A Delsarte–Yudin test of the axes through a Reed–Solomon code of length 4 and dimension 4 over GF(3) as a ground state of 1/r⁴ on ℝP⁷

N = 81 undirected axes in ℝ⁸ act as classical particles. Two at an angle θ have the distance r = sin θ. The energy E sums 1/r⁴ over all 3240 pairs, and E₀ is its minimum. The candidate is the axes through the values of all polynomials of degree below 4 over GF(3) at 3 fixed points, followed by the coefficient of degree 3, with each symbol replaced by a vertex of an equilateral triangle centred at 0 and the whole vector normalized.

Bounds are rounded outwards (lower ones down, upper ones up). Unlike other decimals, differences from a bound (also as percentages) use its printed value, and shares of the slack are rounded so that they add up.

Words that differ in w places have the inner product 1 − (3/8)w. Any 4 symbols determine a word, so inclusion–exclusion counts its partners as 8 at w = 1, 24 at w = 2, 32 at w = 3, 16 at w = 4. For axes these inner products are squared.

With t = cos²θ, a pair has f(t) = 1/(1 − t)². The zonal polynomials of ℝP⁷ are P₁ = (8t − 1)/7, P₂ = (40t² − 20t + 1)/21, P₃ = (896t³ − 840t² + 180t − 5)/231, … Decimals are calculated from unrounded values, and then rounded.
t | partners n | f | P₁ | P₂ | P₃
1/64 | 32 | 4096/3969 | −1/8 | 17/512 | −233/22528
1/16 | 24 | 256/225 | −1/14 | −1/224 | 17/1232
1/4 | 16 | 16/9 | 1/7 | −1/14 | 1/154
25/64 | 8 | 4096/1521 | 17/56 | −121/3584 | −6455/157696
So E/N = ½ Σ n f = 55.159. The candidate's structure factors S_k = 1 + Σ n P_k are S₁ = 0, S₂ = 243/448, S₃ = 2187/2816, so it's a 1-design. Any configuration's S_k are sums of squares, and for h = Σ c_k P_k,
2E/N = 81c₀ − h(1) + Σ n (f − h) + Σ_(k≥1) c_k S_k.
A bound needs h ≤ f and c₁, c₂, … ≥ 0.

Interpolating f at its own 1/64, 1/64, 1/16, 1/16, 1/4, 1/4, 25/64, 25/64 gives Newton coefficients 4096/3969, 524288/250047, 3.4107, 4.8906, 8.6082, 14.261, 29.024, 56.854, and h = 1.5484 + 6.4982 P₁ + 12.734 P₂ + 15.415 P₃ + 12.428 P₄ + 6.6478 P₅ + 2.1778 P₆ + 0.33625 P₇. It proves E₀/N ≥ 33.81, and misses the candidate by (c₂S₂ + c₃S₃ + c₄S₄ + c₅S₅ + c₆S₆ + c₇S₇)/2 ≈ 21.3.

In an ideal 2-design, the 80 partners would have Σt = 73/8, Σt² = 163/80. Radau quadrature puts them at 0 and the root of 730t − 163, that is at 0, 0.2233, with weights 39.13, 40.87. Let h touch f nearby. The divided differences of f at 0, 1/5, 1/5 are
order 0: 1, 25/16, 25/16
order 1: 45/16, 125/32
order 2: 175/32
Newton's products expand as
t = 1/8 + (7/8) P₁
t(t − 1/5) = 1/80 + (21/80) P₁ + (21/40) P₂
So h = 727/512 + (1995/512) P₁ + (735/256) P₂. The slack f − h = (25/32)t(t − 1/5)²(9 − 7t)/(1 − t)² is nonnegative on [0, 1). Hence E₀/N ≥ (81c₀ − h(1))/2 = (81 × 727/512 − 131/16)/2, and
53.41 ≤ E₀/N ≤ 55.16.

These bounds differ by 1.75, which is 20% of the 8.84 saved over random positions. Of the slack, 3.5% comes from t = 1/64, 6.2% from t = 1/16, 2.9% from t = 1/4, 42.8% from t = 25/64 and 44.6% from S₂. The candidate is not a ground state: numerical descent reaches a verified E/N ≤ 53.61, which is below the candidate's E/N by 1.55, or 89% of the gap. So 53.41 ≤ E₀/N ≤ 53.61.

Lower degrees give 50.9 (degree 1, contacts at 0.114).